A lower bound worked in full for ClO₂⁺, (4e, 3o)

The model geometry is C2v, with these bond lengths in Å: each Cl–O 1.43. Angle: O1–Cl–O2 121°. H is the Coulomb Hamiltonian of 4 electrons in the 3 natural orbitals of a ¹A₁ CASSCF/cc-pVDZ solution, with 14 inner orbitals (8 a₁, 1 b₁, 5 b₂) kept full.

Orbitals (C2v labels; main atomic weights):
1 (b₁): π(Cl–O); Cl 3p 71%, O 2p 27%
2 (a₂): nonbonding π; O 2p 98%
3 (b₁): π*(Cl–O); O 2p 71%, Cl 3p 28%

With E_pq = Σ_σ a†_pσ a_qσ, and leaving out the constant energy of the nuclei and inner orbitals, H = Σ h_pq E_pq + ½ Σ (pq|rs)(E_pq E_rs − δ_qr E_ps). The integrals below, rounded to whole millihartrees (mEh), define this finite model, whose lower bounds say nothing about the continuum. Those not related to them by permutation symmetry are zero.
h₁₁ = −2217, h₂₂ = −1984, h₃₃ = −1824, h₁₃ = −12
(11|11) = 481, (22|22) = 494, (33|33) = 484, (11|22) = 386, (11|33) = 415, (22|33) = 480
(12|12) = 92, (13|13) = 85, (23|23) = 222
(11|13) = −56, (12|23) = 133, (13|22) = 75, (13|33) = 44

Enclose its lowest singlet energy E by a trial state and a certificate short enough to check.

Energy bounds are rounded outwards (lower ones down, upper ones up), and floors on eigenvalues are rounded down. Gaps come from the printed energies.

The determinant Φ with occupations |220⟩ has E₀ = 2h₁₁ + 2h₂₂ + (11|11) + (22|22) + 4(11|22) − 2(12|12) = −6067. These orthogonal functions have its spin:
E₃₂²Φ/2, with coupling to Φ (23|23) = 222, lies −2h₂₂ + 2h₃₃ − (22|22) + (33|33) − 4(11|22) + 4(11|33) + 2(12|12) − 2(13|13) = 440 above it
E₃₁²Φ/2, with coupling to Φ (13|13) = 85, lies −2h₁₁ + 2h₃₃ − (11|11) + (33|33) − 4(11|22) + 4(22|33) + 2(12|12) − 2(23|23) = 905 above it
On Φ and these, H − E₀ has the lower triangle [0; 222, 440; 85, 92, 905]. The coefficients 1, −0.41, −0.05 give E ≤ −6067 − 110.5415/1.1706 ≤ −6161.43. Full CI, which is numerically exact, gives E ≤ −6161.443, so the correlation energy E₀ − E is 94.443 mEh.

On 4 electrons, H is a sum over pairs of K = (h + h′)/3 + v, where h and h′ act on the pair's two electrons and v is their repulsion. A singlet has on average 3 singlet and 3 triplet pairs. Each costs at least K's lowest eigenvalue for its spin (the D condition). The normalized pair 11 has 2×(−2217)/3 + 481 = −997.0, and 12 has (−2217 − 1984)/3 + 386 ± 92. Here are K's blocks, as rounded lower triangles, each with a floor on its eigenvalues that was proved by exact elimination.
Singlet 11, 13, 22, 33: [−997.0; −84.9, −847.0; 92.0, 188.1, −828.7; 85.0, 56.6, 222.0, −732.0] ≥ −1140.9
Singlet 12, 23: [−922.3; 204.0, −567.3] ≥ −1015.3
Triplet 12, 23: [−1106.3; 62.0, −1011.3] ≥ −1137.0
Triplet 13: −1017.0
So E ≥ −3×1140.9 − 3×1137.0 = −6833.7, a gap of 712% of the correlation energy.

Holes give the Q condition. The full shell has the Fock elements F₁₁ = −2217 + 481 + 2×386 − 92 + 2×415 − 85 = −311, F₂₂ = −1984 + 494 + 2×386 − 92 + 2×480 − 222 = −72, F₃₃ = −1824 + 484 + 2×415 − 85 + 2×480 − 222 = 143 and F₁₃ = −7, and the energy tr(h + F) = −6265. Its 2 holes have −F for h and the same repulsion, and form one singlet pair.
Singlet 11, 13, 22, 33: [1103.00; −69.30, 668.00; 92.00, 188.09, 638.00; 85.00, 72.12, 222.00, 198.00] ≥ 103.55
Singlet 12, 23: [861.00; 215.00, 631.00] ≥ 502.17
So E ≥ −6265 + 103.55 = −6161.45, which is exact but for rounding, since any state of one pair is allowed.